Ising model on the rectangular lattice, with J₁, J₂, J₅, J₆, J₇ and h

The infinite rectangular lattice consists of the integer points (x, y), with metric R² = x² + 2y². Each site has a spin σ = ±1, and H = Σ J σᵢσⱼ − Σ h σᵢ, counting each pair once, with couplings labelled by symmetry class.

class | R² | example | pairs per site
1 | 1 | (0,0) to (1,0) | 1
2 | 2 | (0,0) to (0,1) | 1
5 | 6 | (0,0) to (2,1) | 2
6 | 8 | (0,0) to (0,2) | 1
7 | 9 | (0,0) to (1,2) | 2

Bound the ground-state energy per site, E₀, for (J₁, J₂, J₅, J₆, J₇, h) = (−12, 6, −5, −3, 2, 1), (4, −3, 1, −1, −1, 1), (4, 3, −2, −2, 4, 25), (20, 14, −15, 13, 7, 26) and (12, −5, 3, 2, −2, 29).

With spatial averages M = ⟨σ⟩ and C = ⟨σᵢσⱼ⟩, the energy per site is E = J₁C₁ + J₂C₂ + 2J₅C₅ + J₆C₆ + 2J₇C₇ − hM. An inequality that holds in every state of a small cluster can be averaged over all the cluster's symmetry images. That makes it a linear constraint on these moments in any configuration, periodic or not. Below, a, b, c, … are the values on a cluster's sites, in order, and brackets give the classes of their pairs. Each step adds a constraint that the last optimum violates, and minimizes E again. The steps were picked from a wider search, with the final certificate known.

For (−12, 6, −5, −3, 2, 1), E = −M − 12C₁ + 6C₂ − 10C₅ − 3C₆ + 4C₇. Term by term, E ≥ −36 at the moments (M, C₁, C₂, C₅, C₆, C₇) = (1, 1, −1, 1, 1, −1).
On the pair a (0,0), b (0,1) [in class 2], L₁ = ⟨(1−a)(1−b)⟩ = 1 − 2M + C₂ ≥ 0. It was −2 at the last optimum; now linear programming gives E ≥ −35 at (0, 1, −1, 1, 1, −1).
On the right triangle a (0,0), b (1,0), c (0,2) [ab in class 1; ac in 6; bc in 7], ⟨(b+c−a)²⟩ = 3 − 2C₁ − 2C₆ + 2C₇ ≥ 1, as the sum is odd, so L₂ = 1 − C₁ − C₆ + C₇ ≥ 0. It was −2; now E ≥ −29 at (0, 1, −1, 1, −1, −1).
On (0,0), (2,1), (0,2) [ab, bc in 5; ac in 6], (a−b+c)² ≥ 1 gives L₃ = 1 − 2C₅ + C₆ ≥ 0. It was −2; now E ≥ −27 at (0, 1, −1, 1, 1, 1).
On the parallelogram a (0,0), b (−1,0), c (1,1), d (0,1) [ab, cd in 1; da in 2; bc in 5], one of a = b, b = c, c = d, d ≠ a must fail. Their failure rates obey 2(1 − C₁)/2 + (1 − C₅)/2 + (1 + C₂)/2 ≥ 1, or L₄ = 2 − 2C₁ + C₂ − C₅ ≥ 0. It was −2; now E ≥ −19 at (0, 0, −1, 1, 1, 0).
The certificate is E + 19 = (1/2)L₁ + 4L₂ + L₃ + 4L₄ + (3/2)(1 + C₂) + 4(1 − C₅), in which no term is negative. From above, a search of periodic cells suggests σ = −1 only where x + 2y ≡ 0, 1 mod 4 (4-site cell). Per cell 2 of 4, 4 of 4, 0 of 8, 0 of 4 and 4 of 8 pairs are antiparallel, which matches the optimum, so E₀ = −19.
Relative to the ordering energy (a uniformly random configuration’s energy minus this one’s), 19, the gap went 89%, 84%, 53%, 42%, 0, and dropping one constraint reopens it to 5.3% (L₁), 26% (L₂), 5.3% (L₃) or 42% (L₄). For general couplings the multipliers are h/2 on L₁, 2J₇ on L₂, J₆ + 2J₇ on L₃, (−J₁ − 2J₇)/2 on L₄, (J₁ + 2J₂ + 2J₇ − h)/2 on (1 + C₂) and (J₁ − 4J₅ − 4J₆ − 6J₇)/2 on (1 − C₅). Varying J₇ alone, the proof holds for 3/2 ≤ J₇ ≤ 10/3.

For (4, −3, 1, −1, −1, 1), E = −M + 4C₁ − 3C₂ + 2C₅ − C₆ − 2C₇. With L₁ to L₄, E ≥ −13 at (1, −1, 1, −1, 1, 1).
On (0,0), (2,1) [in class 5], L₅ = ⟨(1−a)(1−b)⟩ = 1 − 2M + C₅ ≥ 0. It was −2; now E ≥ −12 at (0, −1, 1, −1, 1, 1).
On the sites of L₂, (a+b−c)² ≥ 1 gives L₆ = 1 + C₁ − C₆ − C₇ ≥ 0. It was −2; now E ≥ −10 at (0, −1, 1, −1, −1, 1).
On (0,0), (0,1), (0,2) [ab, bc in 2; ac in 6], (a−b+c)² ≥ 1 gives L₇ = 1 − 2C₂ + C₆ ≥ 0. It was −2; now E ≥ −8 at (0, −1, 1, −1, 1, −1).
On the parallelogram a (0,1), b (0,0), c (−1,0), d (1,1) [bc, da in 1; ab in 2; cd in 5], one of a = b, b ≠ c, c ≠ d, d ≠ a must fail. Their failure rates obey (1 − C₂)/2 + 2(1 + C₁)/2 + (1 + C₅)/2 ≥ 1, or L₈ = 2 + 2C₁ − C₂ + C₅ ≥ 0. It was −2; now E ≥ −6 at (0, −1/3, 1/3, −1, −1/3, 1).
The certificate is E + 6 = (1/2)L₅ + 2L₆ + L₇ + L₈ + (1/2)(1 + C₅). Take σ = −1 only where x ≡ 0, 1 mod 4 (4-site cell). Per cell 2 of 4, 0 of 4, 8 of 8, 0 of 4 and 4 of 8 pairs are antiparallel, and the moments are (0, 0, 1, −1, 1, 0), so E₀ = −6.
Relative to the ordering energy, 6, the gap went 117%, 100%, 67%, 33%, 0, and dropping one constraint reopens it to 17% (L₅), 50% (L₆), 17% (L₇) or 33% (L₈). The simpler choice of σ = −1 only where x ≡ 0 mod 3 (3-site cell) has moments (1/3, −1/3, 1, −1/3, 1, −1/3), so the certificate's nonzero term is 1 + C₅ = 2/3, and it lies (1/2)·(2/3) = 1/3 above the lower bound.

For (4, 3, −2, −2, 4, 25), E = −25M + 4C₁ + 3C₂ − 4C₅ − 2C₆ + 8C₇. With L₁ to L₈, E ≥ −40 at (1, −1, 1, 1, 1, −1).
On (0,0), (1,2) [in class 7], L₉ = ⟨(1−a)(1−b)⟩ = 1 − 2M + C₇ ≥ 0. It was −2; now E ≥ −21 at (0, −1, −1, 1, 1, −1).
On the parallelogram a (1,1), b (−1,0), c (0,0), d (0,1) [bc, da in 1; cd in 2; ab in 5], one of a = b, b ≠ c, c ≠ d, d ≠ a must fail. Their failure rates obey (1 − C₅)/2 + 2(1 + C₁)/2 + (1 + C₂)/2 ≥ 1, or L₁₀ = 2 + 2C₁ + C₂ − C₅ ≥ 0. It was −2; now E ≥ −58/3 at (1/3, −1/3, −1/3, 1, 1, −1/3).
On (0,0), (1,0), (2,1) [ab in 1; bc in a further class 3, with R² = 3; ac in 5], (a+b−c)² ≥ 1 gives 1 + C₁ − C₅ − C₃ ≥ 0. On the rectangle a (0,0), b (1,0), c (0,1), d (1,1) [ab, cd in 1; ac, bd in 2; ad, bc in 3], ⟨(a+b+c+d−1)²⟩ = 5 − 8M + 4C₁ + 4C₂ + 4C₃ ≥ 1, so 1 − 2M + C₁ + C₂ + C₃ ≥ 0. Adding these two cancels C₃ and leaves L₁₁ = 2 − 2M + 2C₁ + C₂ − C₅ ≥ 0. It was −2/3; now E ≥ −37/2 at (1/2, 0, 0, 1, 1, 0).
The certificate is E + 37/2 = (7/4)L₁ + (3/2)L₆ + (19/2)L₉ + (5/4)L₁₁ + (11/4)(1 − C₅) + (1/2)(1 − C₆). Take σ = −1 only where x + 2y ≡ 0 mod 4 (4-site cell). Per cell 2 of 4, 2 of 4, 0 of 8, 0 of 4 and 4 of 8 pairs are antiparallel, which matches the optimum, so E₀ = −37/2.
Relative to the ordering energy, 37/2, the gap went 116%, 14%, 4.5%, 0, and dropping one constraint reopens it to 6.6% (L₁), 8.1% (L₆), 61% (L₉) or 4.5% (L₁₁). As C₇ = −(1/2)L₁ − L₆ + (1/2)L₁₁ − (1/2)(1 − C₅) + (1 − C₆), any configuration within ε of E₀ has −(2/3)ε ≤ C₇ ≤ 2ε.

For (20, 14, −15, 13, 7, 26), E = −26M + 20C₁ + 14C₂ − 30C₅ + 13C₆ + 14C₇. With L₁ to L₁₁, E ≥ −51 at (0, −1/2, −1, 0, −1, −1).
On the sites of L₂, (a+b+c)² ≥ 1 gives L₁₂ = 1 + C₁ + C₆ + C₇ ≥ 0. It was −3/2; now E ≥ −237/5 at (0, −1/5, −1, 3/5, 1/5, −1).
On (0,0), (2,1), (1,2) [bc in 3; ab in 5; ac in 7], (a−b+c)² ≥ 1 gives 1 − C₅ + C₇ − C₃ ≥ 0. On the parallelogram a (0,−1), b (0,0), c (1,0), d (1,1) [bc in 1; ab, cd in 2; ac, bd in 3; ad in 7], ⟨(a+b+c+d−1)²⟩ = 5 − 8M + 2C₁ + 4C₂ + 2C₇ + 4C₃ ≥ 1, so 2 − 4M + C₁ + 2C₂ + C₇ + 2C₃ ≥ 0. Adding these two with weights 2 and 1 cancels C₃ and leaves L₁₃ = 4 − 4M + C₁ + 2C₂ − 2C₅ + 3C₇ ≥ 0. It was −12/5; now E ≥ −119/3 at (0, −1/3, −1, 1/3, −1/3, −1/3).
On a (0,0), b (1,0), c (−1,1), d (0,1), e (0,2), f (1,2), add these lines, whose means follow the arrows:
  2(ab + ef) → 4C₁
  ad + de → 2C₂
  −(bc + cf) → −2C₅
  2(ae + bf) → 4C₆
  2(af + be) → 4C₇
  bd + df − (ac + ce) → 0, in class 3
Over 2⁶ states the least sum is −4, so L₁₄ = 2 + 2C₁ + C₂ − C₅ + 2C₆ + 2C₇ ≥ 0. It was −4/3; now E ≥ −411/11 at (4/11, −3/11, −3/11, 5/11, −1/11, −3/11).
On the rectangle a (0,0), b (1,0), c (0,2), d (1,2) [ab, cd in 1; ac, bd in 6; ad, bc in 7], ⟨(a+b+c+d−1)²⟩ = 5 − 8M + 4C₁ + 4C₆ + 4C₇ ≥ 1, so L₁₅ = 1 − 2M + C₁ + C₆ + C₇ ≥ 0. It was −4/11; now E ≥ −37 at (1/4, −1/4, −1/2, 1/2, 0, −1/4).
The certificate is E + 37 = 8L₃ + 6L₁₁ + 3L₁₃ + 2L₁₄ + L₁₅. Take σ = −1 only where x ≡ 0 mod 2 (2-site cell). Per cell 2 of 2, 0 of 2, 0 of 4, 0 of 2 and 4 of 4 pairs are antiparallel, and the moments are (0, −1, 1, 1, 1, −1), so E₀ = −37.
Relative to the ordering energy, 37, the gap went 38%, 28%, 7.2%, 0.98%, 0, and dropping one constraint reopens it to 29% (L₃), 9.3% (L₁₁), 12% (L₁₃), 7.2% (L₁₄) or 0.98% (L₁₅). The simpler choice of σ = +1 everywhere has moments (1, 1, 1, 1, 1, 1), so the certificate's nonzero terms are L₁₁ = 2, L₁₃ = 4, L₁₄ = 8 and L₁₅ = 2, and it lies 6·2 + 3·4 + 2·8 + 2 = 42 above the lower bound.

For (12, −5, 3, 2, −2, 29), E = −29M + 12C₁ − 5C₂ + 6C₅ + 2C₆ − 4C₇. With L₁ to L₁₅, E ≥ −83/3 at (2/3, −1/3, 1/3, 1/3, −1/3, 1).
On (0,0), (1,0) [in class 1], L₁₆ = ⟨(1−a)(1−b)⟩ = 1 − 2M + C₁ ≥ 0. It was −2/3; now E ≥ −137/6 at (1/6, −2/3, 0, −2/3, −1, 1).
On the sites of L₃, (a+b+c)² ≥ 1 gives L₁₇ = 1 + 2C₅ + C₆ ≥ 0. It was −4/3; now E ≥ −22 at (1/3, −1/3, 1/3, −1/3, −1/3, 1).
On a (−1,−1), b (0,0), c (1,0), d (0,1) [bc in 1; bd in 2; ab, cd in 3; ac in 5; ad in 7], ⟨(a+b+c−d−1)²⟩ = 5 − 4M + 2C₁ − 2C₂ + 2C₅ − 2C₇ ≥ 1, so L₁₈ = 2 − 2M + C₁ − C₂ + C₅ − C₇ ≥ 0. It was −2/3; now E ≥ −41/2 at (1/2, 0, 0, 0, −1, 1).
On (0,0), (0,2) [in class 6], L₁₉ = ⟨(1−a)(1−b)⟩ = 1 − 2M + C₆ ≥ 0. It was −1; now E ≥ −58/3 at (1/3, −1/3, 1/3, −1/3, −1/3, 1/3).
On a (0,0), b (1,0), c (0,1), d (1,1), e (2,1), f (0,2), g (1,2), add:
  c − 2d − 3(a + e + f) → −10M
  3de + cd → 4C₁
  −(ac + bd + cf + dg) → −4C₂
  3(ae + ef) → 6C₅
  3af + bg → 4C₆
  2(ad + df) − (bc + be + cg + eg) → 0, in class 3
Over 2⁷ states the least sum is −8, so L₂₀ = 4 − 5M + 2C₁ − 2C₂ + 3C₅ + 2C₆ ≥ 0. It was −2/3; now E ≥ −134/7 at (3/7, −1/7, 3/7, −1/7, −1/7, 3/7).
The certificate is E + 134/7 = (8/7)L₅ + (3/14)L₇ + (52/7)L₁₆ + 4L₁₈ + (17/14)L₁₉ + (2/7)L₂₀. Take σ = −1 only where 2x − y ≡ 0, 1 mod 7 (7-site cell). Per cell 4 of 7, 2 of 7, 8 of 14, 4 of 7 and 4 of 14 pairs are antiparallel, which matches the optimum, so E₀ = −134/7.
Relative to the ordering energy, 134/7, the gap went 45%, 19%, 15%, 7.1%, 1.0%, 0, and dropping one constraint reopens it to 3.5% (L₅), 1.0% (L₇), 24% (L₁₆), 12% (L₁₈), 5.6% (L₁₉) or 1.0% (L₂₀). For general couplings the multipliers are (2J₅ + 8J₇ + 3h − 6J₁ − 3J₂ − 6J₆)/7 on L₅, (10J₇ + 2h − 4J₁ − 9J₂ − 8J₅ − 4J₆)/14 on L₇, (3J₁ − 2J₂ − 8J₅ − 4J₆ + 10J₇ + 2h)/7 on L₁₆, −2J₇ on L₁₈, (5J₂ + 10J₆ + 2h − 4J₁ − 8J₅ − 18J₇)/14 on L₁₉ and (2J₁ + J₂ + 4J₅ + 2J₆ + 2J₇ − h)/7 on L₂₀. Varying h alone, the proof holds for 55/2 ≤ h ≤ 31. Above 31 the structure is beaten by σ = +1 everywhere, with moments (1, 1, 1, 1, 1, 1).

The searches whose results were kept took 1 s.